Sturmian bounds for H₆⁵⁺ as a piece of the simple cubic lattice

Nuclei 1–6, each of charge 1, are fixed at (0,0,1), (0,1,1), (1,0,1), (1,1,1), (2,1,0) and (2,1,1), in units of 1.5. An electron in ℝ³, at distances r₁, …, r₆ from them, has H = −½Δ − 1/r₁ − … − 1/r₆ in atomic units. We enclose its ground energy E.

Bounds are rounded outwards (lower ones down, upper ones up), and the ratios Mv/v up for E's lower bound and down for its upper one. Gaps and percentages of −E come from the printed bounds.

The point group is C₁, and no two sites are equivalent. The table gives the distances Rᵢⱼ, the potential of the other charges Zⱼ, and ⟨H⟩ (rounded up) in each nucleus's own 1s orbital. Distances, overlaps and matrices are shown rounded, but used unrounded.
site | to 1 | to 2 | to 3 | to 4 | to 5 | to 6 | Σ Zⱼ/Rᵢⱼ | 1s energy
1 | 0 | 1.5 | 1.5 | 2.12 | 3.67 | 3.35 | 2.38 | −2.68
2 | 1.5 | 0 | 2.12 | 1.5 | 3.35 | 3 | 2.44 | −2.74
3 | 1.5 | 2.12 | 0 | 1.5 | 2.60 | 2.12 | 2.66 | −2.94
4 | 2.12 | 1.5 | 1.5 | 0 | 2.12 | 1.5 | 2.94 | −3.15
5 | 3.67 | 3.35 | 2.60 | 2.12 | 0 | 1.5 | 2.09 | −2.47
6 | 3.35 | 3 | 2.12 | 1.5 | 1.5 | 0 | 2.44 | −2.74
Site 4 gives E ≤ −3.15, and merging all 6 units of charge gives E ≥ −18.

In the inner product of −½Δ + k²/2, k/rᵢ = Σₙ Pᵢₙ/n, where Pᵢₙ projects on the n² Sturmians of shell n about site i (hydrogen orbitals, all with exponent k). So H ≥ −k²/2 exactly when K = Σ ZᵢPᵢₙ/n is at most k (Birman–Schwinger). Past shell N, replacing 1/n by 1/(N+1) raises K and gives a lower bound on E, while replacing it by 0 gives an upper bound. As Σₙ Pᵢₙ = 1, either leaves a finite matrix.

For N = 1, K ≤ 3 + ½Σ ZᵢPᵢ₁, and that sum's nonzero eigenvalues are those of Mᵢⱼ = S(Rᵢⱼ)Zⱼ, with the overlap S(R) = (1+kR)e^(−kR). For a positive v, the top one lies between the least and greatest (Mv)ᵢ/vᵢ (Collatz–Wielandt). At k = 3.6, S(1.5) = 0.029, S(2.12) = 0.0042, S(2.60) = 0.00090 and the rest are under 0.0005. Here are M and a v:
M | 1 | 2 | 3 | 4 | 5 | 6 | v | Mv/v
1 | 1 | 0.029 | 0.029 | 0.004 | <0.001 | <0.001 | 1 | 1.063
2 | 0.029 | 1 | 0.004 | 0.029 | <0.001 | <0.001 | 1 | 1.063
3 | 0.029 | 0.004 | 1 | 0.029 | 0.001 | 0.004 | 1 | 1.068
4 | 0.004 | 0.029 | 0.029 | 1 | 0.004 | 0.029 | 1 | 1.096
5 | <0.001 | <0.001 | 0.001 | 0.004 | 1 | 0.029 | 1 | 1.035
6 | <0.001 | <0.001 | 0.004 | 0.029 | 0.029 | 1 | 1 | 1.063
So K ≤ 3 + 1.096/2 ≤ 3.6, and E ≥ −6.48.
For the upper bound, K ≥ Σ ZᵢPᵢ₁. At k = 1.73, S(1.5) = 0.268, S(2.12) = 0.119, S(2.60) = 0.061, S(3) = 0.034, S(3.35) = 0.021 and S(3.67) = 0.013. Here are M and a v:
M | 1 | 2 | 3 | 4 | 5 | 6 | v | Mv/v
1 | 1 | 0.268 | 0.268 | 0.119 | 0.013 | 0.021 | 5 | 1.785
2 | 0.268 | 1 | 0.119 | 0.268 | 0.021 | 0.034 | 5 | 1.833
3 | 0.268 | 0.119 | 1 | 0.268 | 0.061 | 0.119 | 6 | 1.765
4 | 0.119 | 0.268 | 0.268 | 1 | 0.119 | 0.268 | 7 | 1.749
5 | 0.013 | 0.021 | 0.061 | 0.119 | 1 | 0.268 | 3 | 1.903
6 | 0.021 | 0.034 | 0.119 | 0.268 | 0.268 | 1 | 5 | 1.734
So K reaches 1.734 ≥ 1.73, and E ≤ −1.49645.

More shells, with k tuned, give these bounds in interval arithmetic.
N | functions | tail 6/(N+1) | lower | upper | gap/(−E) | time
1 | 6 | 3 | −6.26 | −1.53 | 135% | 30 ms
2 | 30 | 2 | −4.10 | −2.36 | 50% | 20 ms
3 | 84 | 3/2 | −3.66 | −2.99 | 19% | 30 ms
4 | 180 | 6/5 | −3.56 | −3.34 | 6.3% | 40 ms
6 | 546 | 6/7 | −3.527 | −3.492 | 1.0% | 0.2 s
8 | 1224 | 2/3 | −3.521 | −3.505 | 0.46% | 1.4 s
9 | 1710 | 3/5 | −3.519 | −3.508 | 0.31% | 2.9 s
From N = 6 to 9 the gap falls like N^−2.9. The upper bound passes site 4's −3.15 by N = 4. An uncertified Ritz calculation in 294 Gaussians gives −3.515.

A cut only misprices the weight beyond it. Here, uncertified, are the N = 9 trial state's weights ⟨Pᵢₙ⟩ in percent, the Gaussians' ⟨1/rᵢ⟩ = −∂E/∂Zᵢ, and the same derivative of the N = 2 lower bound.
site | n=1 | 2 | 3 | 4 | 5 | 6 | n>6 | ⟨1/rᵢ⟩ | at N=2
1 | 8.5 | 21.6 | 32.2 | 23.3 | 8.8 | 2.8 | 2.8 | 0.631 | 1.05
2 | 11.2 | 26.0 | 34.2 | 20.3 | 5.3 | 1.2 | 1.8 | 0.693 | 1.08
3 | 22.1 | 35.6 | 30.0 | 9.4 | 1.1 | 0.7 | 1.1 | 0.866 | 1.17
4 | 39.6 | 38.0 | 17.4 | 3.3 | 0.8 | 0.3 | 0.6 | 1.08 | 1.34
5 | 2.2 | 9.0 | 23.2 | 31.6 | 21.7 | 7.5 | 4.8 | 0.467 | 0.815
6 | 8.5 | 20.6 | 31.1 | 24.8 | 10.0 | 2.5 | 2.5 | 0.625 | 0.945
So ⟨−½Δ⟩ ≈ −3.515 + 0.631 + 0.693 + 0.866 + 1.08 + 0.467 + 0.625 ≈ 0.85. Cutting only some sites from 6 shells to 2 drops the lower bound from −3.527 to −3.680 for {5} (4.4% of −E), −3.619 for {6} (2.6%), −3.616 for {1} (2.5%), −3.590 for {2} (1.8%), −3.555 for {3} (0.80%) and −3.541 for {4} (0.40%).

Changing the charge of {1}, at N = 6:
charge | E
0.25 | [−3.115, −3.088]
0.5 | [−3.241, −3.212]
0.75 | [−3.377, −3.346]
1 | [−3.527, −3.492]
1.25 | [−3.701, −3.654]
1.5 | [−3.923, −3.842]
E is concave in it, with slope −⟨1/r₁⟩. So the chords from 1 to 0.25 and 1.25 prove 0.50 ≤ ⟨1/r₁⟩ ≤ 0.836.